The spatial extent of 1,2-oxaborine from density matrices under an energy cap

1,2-Oxaborine, C₄H₅BO, is the planar ring O–BH–CH–CH–CH–CH, numbered 1 to 6 in that order. The ring atoms lie on a circle in the yz plane, with z pointing from its centre to O1 and numbers increasing from +z towards +y, and outside bonds are radial. It has O1–B2 = 1.39, B2–C3 = 1.53, C3–C4 = 1.38, C4–C5 = 1.43, C5–C6 = 1.37, C6–O1 = 1.33, B–H = 1.19 and C–H = 1.09 Å. Ĥ is the Coulomb Hamiltonian of 6 π electrons (36 more are frozen) in 6 orbitals: π₁² π₂² π₃² of Hartree–Fock (RHF) in cc-pVDZ, and the 3 virtual π combinations closest to the STO-3G space. Its rounded integrals define a finite-basis problem, not the continuum one. Energies are in mEh, with totals counted from E(RHF) = −253.974 Eh. The Fock levels are π₁ −606 (66% on O1), π₂ −424 (36% on C4), π₃ −318 (32% on C3), π₄ 184 (30% on C4), π₅ 263 (41% on B2) and π₆ 430 (25% on C3). Percentages are uncertified weights of orbitals on atoms and, below, of vectors in excitations i → a of the RHF determinant (only the largest are listed).

ψ is the lowest of 175 ¹A′ states (in Cs), and A is the spatial extent, Σr² over the 6 active electrons, about the centre of nuclear charge (in a₀²). Operators are projected on these states. Enclose ⟨A⟩ in ψ by semidefinite programs over the 372 elements of the one- and two-electron density matrices, given the electron number N, the spin S and an upper bound U on the energy. Bounds are rounded outwards. Widths are taken from the printed bounds; other table entries, intermediate steps and diagnostics use unrounded values.

The one-electron matrix of A has the rounded eigenvalues 8.78, 9.308, 9.89, 10.14, 10.986, 11.582. Filling the unrounded ones from either end with 3 pairs gives A₋ = 55.95 ≤ A ≤ A₊ = 65.42. Shell by shell, RHF gives 2×8.982 (π₁) + 2×10.285 (π₂) + 2×11.279 (π₃) ≈ 61.09. Every state has ⟨O†O⟩ ≥ 0 for O ~ aa (D), a†a† (Q) and a†a (G), and ⟨O†O + OO†⟩ ≥ 0 for aaa (T1) and a†aa (T2). For O ~ a†a that keep its spin and spatial symmetry, the eigenstate ψ also obeys 15 Brillouin equations ⟨[Ĥ, O]⟩ = 0 (B) and, being the lowest, stability, ⟨[O†, [Ĥ, O]]⟩ ≥ 0 (St). So ⟨A⟩ lies between the extremes of A over all density matrices that pass these tests and have ⟨Ĥ⟩ ≤ U; no gap is needed. With U = −53.18, from full CI, verified dual solutions give these intervals, whose widths are in units of 0.113, the distance from RHF's 61.092 to the uncertified true 60.979:
conditions | largest block | seconds | energy ≥ | ⟨A⟩ | width
D and occupations ≤ 2 | 21 | 0.18 | −1274 | [56.22, 64.08] | 70
DQ | 21 | 0.23 | −168 | [59.53, 61.89] | 21
DQG | 36 | 0.47 | −59.9 | [60.71, 61.29] | 5.1
DQG + B | 36 | 0.47 | −59.9 | [60.80, 61.17] | 3.3
DQG + T1 + T2 | 216 | 8.6 | −53.32 | [60.937, 61.020] | 0.73
DQG + T1 + T2 + B | 216 | 8.4 | −53.32 | [60.953, 61.004] | 0.45

B removes 36% of the DQG width. It cannot raise the energy bound, since the relaxed set is closed under orbital rotations. T1 and T2 take the distance from that bound to U from 6.72 to 0.14, for which a square-root law predicts a width of 0.58×√(0.14/6.72) ≈ 0.084; it is 0.083. Keeping occupations between 0 and 2, DQG + B gives [60.74, 61.21] without D, [60.75, 61.20] without Q and [59.59, 61.59] without G.

On states of this N and S, with the squares O†O sorted by O's spin, the DQG certificates read, with rounded multipliers, A − 60.71 ⪰ 0.0232(U − Ĥ) + squares, whose mean in ψ includes 44% from singlet G, 19% from triplet G and 17% from singlet Q; and 61.29 − A ⪰ 0.0198(U − Ĥ) + squares, whose mean in ψ includes 40% from singlet G, 31% from triplet G and 13% from singlet Q. DQG's extreme one-electron density matrices (uncertified) differ most in:
element | of A | at the minimum | in ψ | at the maximum
π₃–π₄ | 0.433 | −0.130 | −0.038 | 0.080
π₁–π₄ | 0.282 | −0.014 | 0.025 | 0.087
π₃–π₅ | 0.165 | −0.027 | 0.014 | 0.073
π₁–π₆ | 0.278 | −0.008 | 0.014 | 0.063
The minimum has |⟨[Ĥ, O]⟩| = 81 for the rotation of π₃ into π₄, and a violated doublet T2 condition, led by a†(π₂) a(π₂) a(π₄). The maximum has |⟨[Ĥ, O]⟩| = 75 for the rotation of π₃ into π₄, and a violated doublet T2 condition, led by a†(π₅) a(π₆) a(π₃).

Looser caps give these intervals, beside the extremes over genuine states under the same cap:
cap U | all ¹A′ states (uncertified) | DQG | DQG + B | DQG + B + St
none | – | [55.95, 65.42] | [56.56, 64.58] | [58.19, 62.78]
0 (RHF) | [60.07, 61.73] | [60.03, 61.80] | [60.24, 61.45] | [60.24, 61.45]
−50.9 (CISD) | [60.81, 61.14] | [60.66, 61.33] | [60.77, 61.20] | [60.77, 61.20]
−53.18 (full CI) | [60.969, 60.988] | [60.71, 61.29] | [60.80, 61.17] | [60.80, 61.17]

Under the RHF cap, DQG + B gives a narrower interval than perfect knowledge of which density matrices belong to states would. With no cap, B and St leave 48% of DQG's interval, and B alone 85%. The RHF value, 61.0924, is first excluded by DQG + T1 + T2, and DQG + T1 + T2 + B proves that correlation in this space lowers ⟨A⟩ by 0.088 to 0.140 a₀².